Casimir inequalities for a spin-(3/2, ½, ½) Heisenberg strip with three sites, three pentagons and two hexagons per cell

Each cell n ∈ ℤ has spins aₙ, bₙ and cₙ of lengths 3/2, ½ and ½ (ħ = 1), and

H = Σₙ [aₙ·bₙ + cₙ·aₙ₊₂ + aₙ·aₙ₊₁ + 2 (bₙ·cₙ + bₙ·cₙ₊₁)].

Bound the ground-state energy per cell, e, in exact rationals by adding angular momenta.

Bounds and percentage ranges are rounded outwards (lower ends down, upper ends up). The gap and percentages come from the printed bounds.

Averaged over n, let x = ⟨aₙ·bₙ + cₙ·aₙ₊₂⟩/2, y = ⟨aₙ·aₙ₊₁⟩, z = ⟨bₙ·cₙ⟩ and u = ⟨bₙ·cₙ₊₁⟩, so that e = 2x + y + 2z + 2u. A block here is two groups of spins, with one coupling inside each and one between them. The pairs in a group of total length A add up to [A(A + 1) − Σs(s + 1)]/2, and groups of lengths A ≥ B have a scalar product in [−B(A + 1), AB]. A block's lowest level, averaged over its images under the lattice's symmetries, is a linear inequality on the means, and a linear program combines these.

Single bonds give x ≥ −5/4, y ≥ −15/4, z ≥ −3/4 and u ≥ −3/4, so e ≥ −5/2 − 15/4 − 3/2 − 3/2 = −37/4 = −9.25.

Blocks of three spins:
- b₁·(a₁ + c₁) ≥ −½×(2 + 1), so x + z ≥ −3/2 (the last optimum had −2).
- b₁·(a₁ + c₂) ≥ −½×(2 + 1), so x + u ≥ −3/2 (was −2).
- a₂·(a₁ + a₃) ≥ −3/2×(3 + 1), so y ≥ −3 (was −15/4).
- b₁·(c₁ + c₂) ≥ −½×(1 + 1), so z + u ≥ −1 (was −3/2).
Then e = (x + z) + (x + u) + y + (z + u) ≥ −3/2 − 3/2 − 3 − 1 = −7. An optimal point is x = −1, y = −3, z = −1/2, u = −1/2.

Blocks of four spins:
- b₁·(a₁ + c₁ + c₂) ≥ −½×(5/2 + 1), so x + z + u ≥ −7/4 (was −2).
Then e = 2(x + z + u) + y ≥ −7/2 − 3 = −13/2 = −6.5. An optimal point is x = −3/4, y = −3, z = −3/4, u = −1/4. Such blocks of five or six gain nothing in x, y, z and u alone.

Bring in the uncoupled p = ⟨aₙ·cₙ + bₙ·aₙ₊₂⟩/2, q = ⟨bₙ·bₙ₊₁ + cₙ·cₙ₊₁⟩/2 and r = ⟨aₙ·cₙ₊₁ + bₙ·aₙ₊₃⟩/2, which must cancel in the end:
- With a₁ + c₁ + c₂ of length ½, 3/2 or 5/2, 5 b₁·(a₁ + c₁ + c₂) + a₁·c₁ + a₁·c₂ + c₁·c₂ is at least −15/4 − 9/4 = −6, −25/4 − 3/4 = −7 or −35/4 + 7/4 = −7, so 5x + 5z + 5u + p + q + r ≥ −7.
- With a₁ + a₂ of length 0, 1, 2 or 3, −2 c₂·(a₁ + a₂) + a₁·a₂ is at least 0 − 15/4 = −15/4, −1 − 11/4 = −15/4, −2 − 3/4 = −11/4 or −3 + 9/4 = −3/4, so y − 2p − 2r ≥ −15/4.
- b₁·b₂ ≤ ½×½, so q ≤ 1/4.
Then e = (2/5)(5x + 5z + 5u + p + q + r) + (4/5)y + (1/5)(y − 2p − 2r) − (2/5)q ≥ −14/5 − 12/5 − 3/4 − 1/10 = −121/20 = −6.05. An optimal point is x = −3/4, y = −3, z = −51/100, u = −53/200, p = 27/100, q = 1/4, r = 21/200.

All two-group blocks of up to six among nine consecutive spins (ordered a₁, b₁, c₁, a₂, …), with 17 unknowns, give e ≥ −5.7509 from 15 inequalities, a separate certificate that is not printed. The uncoupled p, q and r were picked with hindsight, by trying subsets of the means in this program's certificate.

From above, take products of blocks in which two groups at full length are coupled to their least total spin. The projection theorem gives the moments, and a bond between blocks has their product. Periods of 1, 2 and 3 cells were searched.
- Single spins, repeated every two cells: point a₁, b₂, c₂ up and b₁, c₁, a₂ down. Then x = −3/4, y = −9/4, z = 1/4 and u = −1/4, so e ≤ −15/4 = −3.75.
- Pairs, repeated every two cells: couple b₁ with c₂ to a singlet, so that ⟨b₁·c₂⟩ = −3/4; point a₁, b₂ up and c₁, a₂ down. Then x = (2×0 − 2×3/4)/4 = −3/8, y = −9/4, z = 0 and u = (−3/4 − 1/4)/2 = −1/2, so e ≤ −4.
- Up to five spins, repeated every two cells: couple b₁ with c₂ to a singlet, so that ⟨b₁·c₂⟩ = −3/4; couple a₂ + c₃ (spin 2) with b₂ to total spin 3/2, pointing down, so that ⟨a₂·b₂⟩ = −9/8, ⟨b₂·c₃⟩ = −3/8, ⟨aᶻ₂⟩ = −27/20, ⟨cᶻ₃⟩ = −9/20 and ⟨bᶻ₂⟩ = 3/10; point a₁ up. Then x = (2×0 − 9/8 − 27/40)/4 = −9/20, y = −81/40, z = 0 and u = (−3/4 − 3/8)/2 = −9/16, so e ≤ −81/20 = −4.05.

Numerically, locally translation-invariant density matrices on 9 spins certify e ≥ −5.331 (1 s for the best cluster tried), and a matrix-product state of bond dimension 32 certifies e ≤ −5.071 (3 s). The gap between the rational bounds −5.7509 (from all two-group blocks) and −81/20 is 1.70, about 34% of |e| ≈ 5.071. By the numerical bounds, the rational lower bound's own error is 24 to 40% of that gap.

The matrix-product state has x = −0.591, y = −2.660, z = −0.036, u = −0.578, p = −0.380, q = 0.020 and r = 0.442 (uncertified). Its excess over −121/20, which includes its own error, is the sum of each inequality's slack times its multiplier:

inequality | slack | multiplier | product
5x + 5z + 5u + p + q + r ≥ −7 | 1.057 | 2/5 | 0.423
y ≥ −3 | 0.340 | 4/5 | 0.272
y − 2p − 2r ≥ −15/4 | 0.966 | 1/5 | 0.193
q ≤ 1/4 | 0.230 | 2/5 | 0.092

These products, from the rounded means, add up to 0.980.

With coupling J on the z and u bonds, e = 2x + y + Jz + Ju. Keep to coupled pairs. Other blocks then matter too:
- a₃·(c₁ + a₂ + b₃ + a₄) ≥ −3/2×(4 + 1), so x + y ≥ −15/4.

J | optimal x, y, z, u | e ≥
0 to 1 | −5/4, −5/2, −1/4, −1/4 | −5 − (1/2)J
1 to 4 | −3/4, −3, −3/4, −1/4 | −9/2 − J